One proton and two neutrons in the 0g9/2 shell with pairing and a quadrupole force: bounds on the lowest I = 9/2, T = 1/2 level

One proton and two neutrons occupy one j = 9/2 orbit, a finite basis of 20 states, as in the simplest model of ⁸³Nb on a ⁸⁰Zr core. In MeV,
H = −3 n₀ − 0.88 n₁ − 0.65 n₂ − 0.35 n₃ − 0.02 n₄ + 0.29 n₅ + 0.48 n₆ + 0.48 n₇ + 0.18 n₈ − 0.55 n₉,
where n_J counts the pairs of angular momentum J = 0, …, 9 (isospin 1 for even J, 0 for odd). The pair energies are those of a quadrupole–quadrupole attraction, rounded, with a further 2 MeV of attraction for J = 0. Bound E, the lowest of the three levels with total spin I = 9/2 and isospin T = 1/2.

Bounds are rounded outwards (lower ones down, upper ones up). Gaps and percentages come from the printed numbers.

⟨H⟩ depends only on the mean n_J ≥ 0, so minimizing it under any conditions that every state obeys bounds E from below. There are 3·2/2 = 3 pairs, so E ≥ 3·(−3) = −9. Written as a sum over pairs, T² fixes Y = n₀ + n₂ + n₄ + n₆ + n₈ at T(T + 1)/2 + 3·3·1/8 = 3/2. Likewise I² fixes X = 2 n₁ + 6 n₂ + 12 n₃ + 20 n₄ + 30 n₅ + 42 n₆ + 56 n₇ + 72 n₈ + 90 n₉ at I(I + 1) + 3·1·j(j + 1) = 99/4 + 297/4 = 99. These sum rules give −5.46, at n₀ = 3/2, n₁ = 9/22 and n₉ = 12/11.

The square of the rank-k multipole operator (k = 2, …, 9) can't be negative. Recoupled into pairs, it is G_k = 3 + 2 Σ R_k(J) n_J ≥ 0, with R_k(J) = −10(−1)^J{9/2 9/2 J; 9/2 9/2 k} (a 6j symbol). The isovector one (k ≥ 1) is G′_k = 9 + 2 (Σ_(J even) − 3 Σ_(J odd)) R_k(J) n_J ≥ 0. The SO(5) quasi-spin Casimir gives n₀ = [(3 − v)(23 − v)/4 + t(t + 1) − 3/4]/10 at seniority v and reduced isospin t. State counting allows (v, t) = (1, 1/2) and (3, 1/2), with n₀ = 11/10 and 0, so n₀ ≤ 11/10.

Of these 18 inequalities the minimum violates two. Each step imposes the violated one that raises the bound most. Bounds come from the unrounded minima.
1. Imposing n₀ ≤ 11/10 gives E ≥ −4.53, at n₀ = 11/10, n₁ = 24/55, n₂ = 2/5 and n₉ ≈ 1.06. In its place, G₅ (which was −0.23) would give −5.39.
Now all 18 hold. The linear program's multipliers give a certificate, in which no term after the first is negative in this sector. Using Σ n_J = 3,
H = −4529/1000 + (197/400) n₃ + (231/400) n₄ + (213/200) n₅ + (199/200) n₆ + (463/400) n₇ + (233/400) n₈ + (931/400) (11/10 − n₀) + (43/200) (Y − 3/2) + (3/800) (X − 99) ≥ −4529/1000.
Leaving out one group at a time, the linear program falls to −5.39 without seniority, and can spare the G′_k, the even-rank G_k or the odd-rank G_k.

Trial states in this sector bound E from above. The one of seniority 1, with n_J ≈ 1.10, 0.08, 0.05, 0.19, 0.08, 0.30, 0.12, 0.41, 0.15, 0.52, gives E ≤ −3.38. One of greatest G₂, with n_J ≈ 0.60, 0.38, 0.81, 0.11, 0.09, 0.01, 0.002, 0.001, 2×10⁻⁵, 1.00, gives E ≤ −3.24. The best I = 9/2, T = 1/2 vector in 25 determinants (6 ms), with n_J ≈ 0.98, 0.20, 0.32, 0.21, 0.08, 0.13, 0.04, 0.14, 0.07, 0.82, gives E ≤ −3.71. The best vector's excess of 0.82 MeV over −4.53 comes from the certificate's terms (multiplier times value in the unrounded state), led by (931/400)·0.118 for (11/10 − n₀) (33%), (463/400)·0.138 for n₇ (19%), (213/200)·0.134 for n₅ (17%), (197/400)·0.205 for n₃ (12%) and (231/400)·0.0812 for n₄ (6%). The other 13% is rounding and smaller terms.

For O of the form a†a†a† (T1) or a†a†a (T2), the three-body terms of O†O + OO† ≥ 0 cancel, which leaves 49 matrix conditions on the n_J, of size ≤ 10. Step 1 satisfies them all, so they gain nothing.
conditions | E ≥ | gap | time
sum rules | −5.46 | 48% | <1 ms
linear program | −4.53 | 22% | 2 ms
+ T1 | −4.53 | 22% | 20 ms
+ T2 | −4.53 | 22% | 50 ms
Gaps to the upper bound are shares of the 3.67 MeV of binding below −0.04, the mean energy of all T = 1/2 states. So −4.53 ≤ E ≤ −3.71 MeV.

For 3 nucleons and I = 9/2, each isospin has its own value of Y, and so its own two lower bounds and upper bound:
T | levels | linear program | + T1, T2 | E ≤
1/2 | 3 | −4.53 | −4.53 | −3.71
3/2 | 2 | −2.61 | −2.53 | −2.14
This proves that T = 1/2 lies lowest, by at least 1.18 MeV.